Young-diagram inequalities for the SU(3) four-leg ladder

For each n ∈ ℤ, the sites aₙ, bₙ, cₙ and dₙ have three states (colours), P swaps two sites, and

H = Σₙ [4 [P(aₙ, aₙ₊₁) + P(bₙ, bₙ₊₁) + P(cₙ, cₙ₊₁) + P(dₙ, dₙ₊₁)] + 3 [P(aₙ, bₙ) + P(bₙ, cₙ) + P(cₙ, dₙ)]].

Bound the ground-state energy per cell, e, in exact rationals.

Bounds are rounded outwards (lower ones down, upper ones up), but values after ≈ are rounded to the nearest. The gap and percentages come from the printed bounds.

Averaged over n, let x = ⟨P(aₙ, aₙ₊₁) + P(dₙ, dₙ₊₁)⟩/2, y = ⟨P(bₙ, bₙ₊₁) + P(cₙ, cₙ₊₁)⟩/2, z = ⟨P(aₙ, bₙ) + P(cₙ, dₙ)⟩/2 and u = ⟨P(bₙ, cₙ)⟩, so that e = 8x + 8y + 6z + 3u. A block here is two groups of sites, with one coupling inside each and one between them. The sum P(A) of all swaps in a group equals Σ(column − row) over the boxes of its Young diagram, which has at most three rows and is written by row lengths. The swaps across are P(A; B) = P(A ∪ B) − P(A) − P(B), and α⊗β → γ gives the diagrams of A, B and A ∪ B. A block's lowest level, averaged over its images under the lattice's symmetries, is a linear inequality on the means, and a linear program combines these.

Single bonds give x ≥ −1, y ≥ −1, z ≥ −1 and u ≥ −1, so e ≥ −8 − 8 − 6 − 3 = −25. Such blocks of three gain nothing in x, y, z and u alone.

Blocks of four sites:
- P(a₁, b₂; b₁, a₂) is least for [11]⊗[2] → [211], at −2 + 1 − 1 = −2, tied with [2]⊗[11] → [211] and [2]⊗[2] → [22], so x + y + 2z ≥ −2 (the last optimum had −4).
- P(b₁, c₂; c₁, b₂) is least for [11]⊗[2] → [211], at −2 + 1 − 1 = −2, tied with [2]⊗[11] → [211] and [2]⊗[2] → [22], so y + u ≥ −1 (was −2).
Then e = 5x + 3(x + y + 2z) + 2y + 3(y + u) ≥ −5 − 6 − 2 − 3 = −16. An optimal point is x = −1, y = −1, z = 0, u = 0. Such blocks of five or six gain nothing in x, y, z and u alone.

All two-group blocks of up to six among nine consecutive sites (ordered a₁, b₁, c₁, d₁, a₂, …), with 16 unknowns, stay at −16.

From above, take products of antisymmetrized blocks. A swap is −1 inside one, and between blocks its mean is the chance of equal colours. Periods of 1, 2 and 3 cells were searched.
- Single sites, repeated every two cells: give colour 1 to a₁, c₁, b₂, d₂ and colour 2 to b₁, d₁, a₂, c₂. Then x = 0, y = 0, z = 0 and u = 0, so e ≤ 0.
- Pairs, repeated every three cells: antisymmetrize c₁c₂ in colours {1, 2}, a₂a₃ in colours {2, 3}, b₂b₃ in colours {1, 2} and d₂d₃ in colours {1, 2}; give colour 1 to a₁ and colour 3 to b₁, d₁, c₃. Then x = (4×0 − 2×1)/6 = −1/3, y = (4×0 − 2×1)/6 = −1/3, z = (3×0 + 2×1/4 + 1/2)/6 = 1/6 and u = (2×0 + 1/2)/3 = 1/6, so e ≤ −23/6 ≈ −3.8333.
- Up to three sites, repeated every three cells: antisymmetrize a₁a₂a₃ in a singlet, b₁b₂b₃ in a singlet, c₁c₂c₃ in a singlet and d₁d₂d₃ in a singlet. Then x = (−4×1 + 2×1/3)/6 = −5/9, y = (−4×1 + 2×1/3)/6 = −5/9, z = 1/3 and u = 1/3, so e ≤ −53/9 ≈ −5.8889.

Numerically, weighted clusters of 9 sites certify e ≥ −14.962 (0.5 s for the best cluster tried), and a matrix-product state of bond dimension 32 certifies e ≤ −8.881 (6 s). The gap between the rational bounds −16 and −53/9 is 10.1, about 59% of the best upper bound's depth below the infinite-temperature energy of 25/3.

The matrix-product state has x = −0.531, y = −0.429, z = −0.121 and u = −0.159 (uncertified).

With coupling J on the z and u bonds, e = 8x + 8y + 2Jz + Ju. Other blocks then matter too:
- P(a₁, b₂, a₃; a₂) is least for [21]⊗[1] → [211], at −2 − 0 = −2, so 2x + z ≥ −2.

J | optimal x, y, z, u | e ≥
0 to 32/7 | −1, −1, 0, 0 | −16
32/7 to 8 | −2/3, 0, −2/3, −1 | −16/3 − (7/3)J
8 to 16 | −1/2, 1/2, −1, −1 | −3J